The vertical singlet–triplet gap of HOS⁺, by partitioning

HOS⁺ lies in the yz plane, with z pointing from O to S and H on the +y side. It has O–H = 0.99 Å, O–S = 1.55 Å and ∠HOS = 124°. Ĥ is the Coulomb Hamiltonian of 12 electrons (12 more are frozen) in 9 orbitals: 6a′² 7a′² 8a′² 2a″² 9a′² 10a′¹ 3a″¹ of Hartree–Fock (ROHF) in cc-pVDZ, and the 2 virtual combinations closest to the STO-3G space. Its rounded integrals define a finite-basis problem, not the continuum one. Energies are in mEh, with totals counted from E(ROHF) = −472.606 Eh. The spin-averaged Fock levels are 6a′ −1733 (72% on O), 7a′ −1244 (57% on S), 8a′ −999 (50% on O), 2a″ −893, 9a′ −893, 10a′ −517 (92% on S), 3a″ −497 (86% on S), 11a′ 36 (56% on S) and 12a′ 267 (56% on H). Percentages are uncertified weights of orbitals on atoms and, below, of vectors in excitations i → a of the ROHF determinant (only the largest are listed). The active orbitals are then relaxed to minimize the mean energy of the two states below (CASSCF), and keep their names.

Bound G = E(triplet) − E(singlet) between the lowest states of each spin in these orbitals (labels in Cs), from growing sets of perturbatively selected configurations. Bounds are rounded outwards. Widths are taken from the printed bounds; other table entries, intermediate steps and diagnostics use unrounded values.

As an exception, the bounds on G come from the printed bounds on the two energies. The Ritz bound U is rounded up.

Each set starts from the heaviest configuration in its spin's lowest state, as found by an untimed diagonalization. The kept configurations give a Ritz bound U, with residual r. Replacing Ĥ's block among the others by anything smaller gives a lower bound, as a small Schur complement. Two choices are a flat floor q, and a scaled diagonal U + κ(D − U), with D each configuration's mean energy. The best q and κ are found from that whole block, and proved by Cholesky factorizations. For small r, the scaled bound is usually about U − e₂/κ, where e₂ = Σr²/(D − U) is the second-order correction.

The singlet (1316 ¹A′ states) starts from 3a″ → 10a′. Left outside is a state that is 89% 10a′ → 3a″, too low for a useful κ. With a residual norm of 442.45 and q = 12, the flat bound is 33.73 − √(21.73² + 442.45²) ≈ −409.3.
kept | ms | U | ‖r‖ | q | flat bound | e₂ | κ | scaled bound | state that limits κ
1 | 350 | 55.5 | 442 | 12 | −409.3 | – | – | – | 89% 10a′ → 3a″
6 | 620 | 13.7 | 393 | 209 | −313.7 | 77.8 | 0.42 | −146.5 | 72% 9a′ → 3a″
24 | 600 | −26.9 | 262 | 209 | −268.0 | 31.1 | 0.46 | −93.1 | 68% 9a′ → 3a″
87 | 620 | −50.5 | 141 | 356 | −157.9 | 7.03 | 0.59 | −64.5 | 22% 10a′ 3a″ → 11a′ 12a′
243 | 620 | −55.8 | 77.7 | 639 | −66.4 | 1.87 | 0.67 | −58.9 | 16% 7a′ 10a′ 3a″ → 11a′ 12a′²
592 | 1300 | −57.51 | 27.6 | 988 | −58.33 | 0.203 | 0.69 | −57.83 | 24% 7a′ 10a′ 3a″ → 11a′ 12a′²
With 243 kept, the scaled bound is 1.2 under the uncertified −57.726, and the flat one 8.7. Plain U − e₂ is no bound: with 87 kept it gives −57.53, above that −57.726.

The triplet (1722 ³A″ states) starts from ROHF's occupations. Its largest second-order terms are 10.2 (2a″ 9a′ → 3a″ 11a′), 7.99 (8a′ 9a′ → 11a′ 12a′) and 7.15 (9a′² → 11a′²). With a residual norm of 407.05 and q = 129, the flat bound is 69.07 − √(59.93² + 407.05²) ≈ −342.4.
kept | ms | U | ‖r‖ | q | flat bound | e₂ | κ | scaled bound | state that limits κ
1 | 1400 | 9.2 | 407 | 129 | −342.4 | 96.7 | 0.34 | −194.0 | 46% 2a″ → 3a″
6 | 1300 | −9.7 | 372 | 141 | −324.1 | 72.9 | 0.40 | −163.2 | 83% 9a′ → 10a′
35 | 1300 | −35.4 | 286 | 150 | −276.8 | 40.0 | 0.45 | −117.9 | 76% 9a′ → 10a′
106 | 1300 | −64.0 | 152 | 478 | −113.7 | 9.44 | 0.61 | −80.6 | 39% 10a′ → 12a′
306 | 1400 | −71.2 | 80.7 | 503 | −85.7 | 2.03 | 0.66 | −74.6 | 25% 6a′ 2a″ → 10a′ 3a″
775 | 2600 | −73.03 | 29.2 | 774 | −74.18 | 0.237 | 0.73 | −73.38 | 18% 2a″ 10a′ 3a″ → 11a′ 12a′²
With 306 kept, the scaled bound is 1.3 under the uncertified −73.270, and the flat one 12. Ignoring the signs outside the kept 306, as Gershgorin's discs do, would cut κ from 0.66 to −0.39.

Factorizations show that no other symmetry of either spin in this space falls below its bound. Row by row, with the better lower bound, G lies in [−249.5, 418.5], [−176.9, 136.8], [−91.0, 57.7], [−30.1, 0.5], [−18.8, −12.3] and [−15.87, −15.20]. The last is [−0.432, −0.413] eV, with a width of 4.3% of the uncertified |G| = 15.54 mEh. In this space the triplet is lower, as row 5 is the first to show.

Varying ∠HOS, with new orbitals and about 45% kept:
∠HOS | singlet | energy | triplet | energy | G
90° | ¹A′, 87% 3a″ → 10a′ | [−45.36, −44.95] | ³A″, 93% ROHF's occupations | [−58.01, −57.66] | [−13.06, −12.30]
110° | ¹A′, 87% 3a″ → 10a′ | [−60.86, −60.51] | ³A″, 94% ROHF's occupations | [−73.52, −73.13] | [−13.01, −12.27]
124° | ¹A′, 87% 3a″ → 10a′ | [−57.83, −57.51] | ³A″, 93% ROHF's occupations | [−73.38, −73.03] | [−15.87, −15.20]
130° | ¹A′, 86% 3a″ → 10a′ | [−53.91, −53.59] | ³A″, 93% ROHF's occupations | [−71.46, −71.10] | [−17.87, −17.19]
150° | ¹A′, 83% 3a″ → 10a′ | [−34.45, −34.09] | ³A″, 93% ROHF's occupations | [−60.51, −60.20] | [−26.42, −25.75]